Two electrons and a repulsive charge in a hard sphere of radius 0.25

In atomic units two electrons have H = −½∇₁² − ½∇₂² + 2/r₁ + 2/r₂ + 1/r₁₂, in the continuum ball r < 0.25, with ψ = 0 at its wall. Enclose E, the lowest ¹S level.

Bounds are rounded outwards (lower ones, floors and orbital energies down, and upper ones and Ritz values up). Gaps and differences come from the printed numbers.

Inside the ball 1/r₁₂ ≥ 2, which leaves independent electrons. Their orbitals, bounded by local energies and named as in hydrogen, put floors under the first levels. The last column is an estimate from above, from the largest basis below.
level | orbitals | their energies | floor | Ritz value
1 | 1s 1s | 98.0, 98.0 | 198.0 | 203.0
2 | 2p 2p | 176.2, 176.2 | 354.4 | 360.0
3 | 1s 2s | 98.0, 340.5 | 440.5 | 446.6
4 | 3d 3d | 278.7, 278.7 | 559.4 | 565.0
5 | 2p 3p | 176.2, 496.1 | 674.3 | 680.9
Given a floor ρ under level 2, Temple's inequality is E ≥ ⟨H⟩ − variance/(ρ − ⟨H⟩) for ⟨H⟩ < ρ. Lehmann's method optimizes it, and can use any later floor that exceeds the previous level's Ritz value, as at levels 2, 3, 4 and 5.

Let x₁, x₂ and x₁₂ be the distances in units of the radius. Trial functions are (1 − x₁)(1 − x₂) times a polynomial Q in them.
Q = 1 has, in the unit ball, ⟨−½∇₁²⟩ = 5, ⟨1/x₁⟩ = 5/2 and ⟨1/x₁₂⟩ = 25/14. In H these count 32, 16 and 4 times, for both electrons. So ⟨H⟩ ≈ 160.00 + 40.00 + 7.14, and E ≤ 207.2. With variance 4405, Temple subtracts 4405/147.3: E ≥ 177.2, which is weaker than level 1's floor.
Q = 2 + (x₁ + x₂) has ⟨−½∇₁²⟩ = 643/127, ⟨1/x₁⟩ = 297/127 and ⟨1/x₁₂⟩ = 2377/1397. So ⟨H⟩ ≈ 162.02 + 37.42 + 6.81, and E ≤ 206.3. With variance 3905.2, Temple subtracts 3905.2/148.15: E ≥ 179.8, which is weaker than level 1's floor.
Q = 9 + 37(x₁ + x₂) + 3x₁₂ − 33(x₁² + x₂²) + 3x₁x₂ − x₁₂² has ⟨−½∇₁²⟩ ≈ 4.96628, ⟨1/x₁⟩ ≈ 2.32739 and ⟨1/x₁₂⟩ ≈ 1.71394. So ⟨H⟩ ≈ 158.92 + 37.24 + 6.86, and E ≤ 203.1. With variance 94.14, Temple subtracts 94.14/151.4: E ≥ 202.3.

All Q up to a given degree, with gaps relative to ⟨1/r₁₂⟩ ≈ 6.82:
degree | functions | level whose floor is used | Lehmann lower | Ritz upper | relative gap | seconds, given the integrals
0 | 1 | 2 | 177 | 207.2 | 4.4 | 0.007
1 | 3 | 2 | 185 | 206.1 | 3.1 | 0.01
2 | 7 | 3 | 202.83 | 203.009 | 0.026 | 0.01
3 | 13 | 5 | 202.950 | 202.989 | 0.0057 | 0.02
4 | 22 | 5 | 202.97661 | 202.977057 | 6.6e-5 | 0.02
5 | 34 | 5 | 202.97688 | 202.976993 | 1.7e-5 | 0.02
7 | 70 | 5 | 202.97697615 | 202.976976655 | 7.4e-8 | 0.02
9 | 125 | 5 | 202.976976544 | 202.976976627 | 1.2e-8 | 0.04
11 | 203 | 4 | 202.976976602 | 202.976976625 | 3.4e-9 | 0.08
The first of these printed bounds to beat the floor 198.0 is at degree 2.

At degree 5, keeping only some powers of x₁₂, with the best Ritz value standing for E:
powers | functions | Lehmann | Ritz | E − Lehmann | Ritz − E
0 only | 12 | 202.88 | 203.031 | 0.097 | 0.054
0, 2, 4 | 20 | 202.959 | 202.9816 | 0.018 | 0.0046
0, 1 | 21 | 202.9760 | 202.97778 | 9.8e-4 | 8.0e-4

The best function's kinetic energy is 158.9, and the central charge contributes 37.22 (uncertified). As the radius varies:
radius | lower | upper
0.15 | 514.451 | 514.452
0.2 | 303.327 | 303.328
0.25 | 202.976 | 202.977
0.3 | 147.046 | 147.047